Anticommutation bounds for the XYZ model on a ring of 5 with second-neighbour bonds

With Pauli matrices X, Y, Z on 5 sites, H is the sum of
XᵢXⱼ + 2YᵢYⱼ + 3ZᵢZⱼ on i–j = 1–2, 1–3, 1–4, 1–5, 2–3, 2–4, 2–5, 3–4, 3–5, 4–5
Bound its lowest eigenvalue E₀.

Bounds, including those on the stars' eigenvalues, are rounded outwards (lower ones down, upper ones up). Percentages come from the printed bounds.

The 30 terms alone give E₀ ≥ −10×1 − 10×2 − 10×3 = −60. If strings P anticommute in pairs, (Σ cP)² = Σ c². Split H into such groups, and add up their minima:
  X₁X₂ + 2Y₂Y₃ + 3Z₂Z₅ ≥ −√14
  2Y₁Y₂ + 3Z₂Z₃ + X₂X₅ ≥ −√14
  3Z₁Z₂ + X₂X₃ + 2Y₂Y₄ ≥ −√14
  X₁X₃ + 3Z₃Z₄ + 2Y₃Y₅ ≥ −√14
  2Y₁Y₃ + 3Z₁Z₄ + X₃X₄ ≥ −√14
  3Z₁Z₃ + 2Y₁Y₅ + X₃X₅ ≥ −√14
  X₁X₄ + 3Z₂Z₄ + 2Y₄Y₅ ≥ −√14
  2Y₁Y₄ + 3Z₁Z₅ + X₄X₅ ≥ −√14
  X₁X₅ + 2Y₂Y₅ + 3Z₃Z₅ ≥ −√14
  X₂X₄ + 2Y₃Y₄ + 3Z₄Z₅ ≥ −√14
So E₀ ≥ −10×√14 ≥ −37.417.

Or split H into stars, each with half of each of one site's bonds. Their lowest eigenvalues are at least −6.947 for {1…5}, so E₀ ≥ −34.735.

From above, take a stabilizer state with X₁X₂ = Y₁Y₂ = X₃X₅ = Y₃Y₅ = −1. Then Z₁Z₂ = −X₁X₂·Y₁Y₂ = −1 and Z₃Z₅ = −X₃X₅·Y₃Y₅ = −1. The other 24 terms average 0, as each anticommutes with one of these (X₁X₃ with Y₁Y₂, Y₁Y₃ with X₁X₂, Z₁Z₃ with X₁X₂, X₁X₄ with Y₁Y₂, Y₁Y₄ with X₁X₂, Z₁Z₄ with X₁X₂, X₁X₅ with Y₁Y₂, Y₁Y₅ with X₁X₂, …). So E₀ ≤ −2×3 − 2×2 − 2×1 = −12.

Diagonalization certifies −12.00001 ≤ E₀ ≤ −11.99999. Relative to that upper bound, the groups are 212% off, the stars 189% and the stabilizer state <0.001%. A moment bound minimizes ⟨H⟩ requiring only ⟨O†O⟩ ≥ 0, for O in the span of 1 and:
  the 15 single Paulis (3 moments after symmetry): E₀ ≥ −15.001, 25% off
  the 30 terms, knowing only which anticommute (Lovász): E₀ ≥ −37.417, 212% off
  the terms, with their true products (9 moments): E₀ ≥ −15.001, 25% off
  + all strings on a site or bond (9 moments): E₀ ≥ −15.001, 25% off
  + products of touching terms (9 moments, 0.1 s): E₀ ≥ −12.169, 1.4% off
  + products of any two terms (9 moments, 0.4 s): E₀ ≥ −12.00001, <0.001% off

Uncertified means of each type of term:
term | Lovász | last relaxation | a ground state
XX | −0.267 | −0.200 | −0.200
YY | −0.535 | −0.200 | −0.200
ZZ | −0.802 | −0.200 | −0.200